The terms of spin 5/2 of g⁹ with Coulomb repulsion in a trap: a test of Hund's first rule by pair counting

Nine electrons occupy the 18 states of one l = 4 shell, without spin–orbit coupling. With n_λ the number of pairs of orbital angular momentum λ,
H = 100 n₀ + 37 n₁ + 25 n₂ − 2 n₃ − 5 n₄ − 21 n₅ − 14 n₆ − 21 n₇ + 26 n₈,
scaled and rounded from Coulomb repulsion between nodeless oscillator orbitals, less its monopole part. Bound E, the lowest of the 95 terms of spin 5/2, and compare it with the term that Hund's rules pick.

Bounds are rounded outwards (lower ones down, upper ones up), and the certificate's collected terms down. Gaps and percentages come from the printed numbers.

Hund's term ¹⁰S occurs once and contains the determinant with m = 4, …, −4 up. That has n₁ = 3, n₃ = 7, n₅ = 11 and n₇ = 15, so E(¹⁰S) = −449. Likewise m = 4, 3, 2, 1, 0, −1, −2 up and m = 4, 3 down is a ⁶T state with n₁ = 107/60, n₂ = 17/44, n₃ ≈ 4.60, n₄ = 31/26, n₅ ≈ 8.01, n₆ = 53/20, n₇ ≈ 13.61 and n₈ ≈ 3.77, so, from the unrounded numbers, E ≤ −332.4.

Minimizing ⟨H⟩ over mean n_λ ≥ 0, under conditions that every state obeys, bounds E from below. Of the 36 pairs, spin 5/2 makes Y = n₁ + n₃ + n₅ + n₇ = S(S + 1)/2 + 3·9·7/8 = 28 triplets. So E ≥ −700.0, at n₅ = 28 and n₆ = 8. The squares of the charge and spin multipoles of rank k ≤ 8 can't be negative: G_k = 9 + 2 Σ R_k n_λ ≥ 0 and G′_k = 27 + 2 (Σ_(λ odd) − 3 Σ_(λ even)) R_k n_λ ≥ 0, with the 6j symbol R_k = 9(−1)^λ{4 4 λ; 4 4 k}. With v particles unpaired (the seniority), the quasi-spin Casimir gives n₀ = (9 − v)(11 − v)/36. The levels divide into 12 with v = 5, 46 with v = 7 and 37 with v = 9, so n₀ ≤ 2/3.

Each step imposes the violated condition that raises the bound most. Only the closest runners-up are named, and bounds come from the unrounded minima.
1. G₂ = 9 + (1540 n₀ + 1309 n₁ + 883 n₂ + 334 n₃ − 230 n₄ − 665 n₅ − 791 n₆ − 392 n₇ + 784 n₈)/770 is −23.4 there. Imposing G₂ ≥ 0 gives E ≥ −474.0, at n₃ ≈ 8.107, n₄ = 8 and n₇ ≈ 19.893. In its place, G′₅ (which was −9.8) would give −692.9, G₁ (which was −4.2) would give no gain and G₅ (which was −0.80) would give no gain.
2. G₄ = 9 + (2002 n₀ + 1001 n₁ − 299 n₂ − 949 n₃ − 467 n₄ + 581 n₅ + 721 n₆ − 784 n₇ + 196 n₈)/1001 is −18.0 there. Imposing G₄ ≥ 0 gives E ≥ −386.7, at n₂ = 8, n₃ = 7/99, n₅ ≈ 11.24 and n₇ ≈ 16.69. In its place, G′₃ (which was −12) would give −467.0 and G′₇ (which was −0.41) would give −473.9.
3. G₆ = 9 + (2860 n₀ − 143 n₁ − 1469 n₂ + 442 n₃ + 1030 n₄ − 1205 n₅ + 601 n₆ − 152 n₇ + 16 n₈)/1430 is −10.4 there. Imposing G₆ ≥ 0 gives E ≥ −381.6, at n₂ = 70/17, n₃ ≈ 8.306, n₅ ≈ 9.337, n₆ = 66/17 and n₇ ≈ 10.357. In its place, G′₂ (which was −19) would give −383.9.
4. G₁ = 9 − (20 n₀ + 19 n₁ + 17 n₂ + 14 n₃ + 10 n₄ + 5 n₅ − n₆ − 8 n₇ − 16 n₈)/10 is −5.62 there. Imposing G₁ ≥ 0 gives E ≥ −381.2, at n₂ ≈ 3.52, n₃ ≈ 7.11, n₅ ≈ 9.19, n₆ = 83/25, n₇ ≈ 11.69 and n₈ ≈ 1.16. In its place, G₇ (which was −0.53) would give −381.5.
Now all 17 hold. For a certificate, subtract the conditions with rounded multipliers, collect terms, and give all 36 pairs the lowest coefficient:
H ≥ H − 21.11 G₂ − 5.857 G₄ − 0.5471 G₆ − 0.07576 G₁ + 8.899 (Y − 28)
≥ −497.481 + 45.123 n₀ + 4.353 n₁ + 3.232 n₂ + 3.231 n₃ + 3.719 n₄ + 3.229 n₅ + 3.229 n₆ + 3.230 n₇ + 3.232 n₈
≥ −497.481 + 36·3.229 ≥ −381.3. The unrounded certificate, which isn't printed, proves the stronger −381.2.

The best S = 5/2 vector in 104 determinants, with n_λ ≈ 0.30, 2.00, 1.66, 4.75, 2.67, 8.19, 2.61, 13.06, 0.77, gives E ≤ −340.2. Its excess of 41.1 over −381.3 comes from the certificate's terms (multiplier times value in the unrounded state), led by 41.894·0.299 for n₀ (30%), 21.11·0.546 for G₂ (28%), 5.857·1.92 for G₄ (27%), 1.124·2.00 for n₁ (5%) and 0.5471·3.91 for G₆ (5%). The other 5% is rounding and smaller terms. The linear program (4 ms) leaves a gap of 38% of 108.8, that vector's distance to ¹⁰S. For O cubic in the fermion operators, O†O + OO† ≥ 0 has no three-body part. These T1 and T2 conditions (0.1 s) raise the bound to −354.3 (gap 13%).
So 94.7 ≤ E − E(¹⁰S) ≤ 108.8, with the lower bound from the run with T1 and T2, whose own certificate isn't printed. The terms of spin 5/2 obey Hund's first rule, as is proved from step 2 on.

Lower and upper bounds on the lowest term of each spin, measured from ¹⁰S:
S | how many | linear program | + T1, T2 | at most
9/2 | 1 | 0.0 | 0.0 | 0.0
7/2 | 8 | 38.0 | 53.2 | 62.8
5/2 | 95 | 67.8 | 94.7 | 108.8
3/2 | 396 | 90.5 | 124.2 | 141.3
1/2 | 570 | 104.4 | 142.0 | 158.2
The ground state has S = 9/2, and a change of spin costs at least 53.2.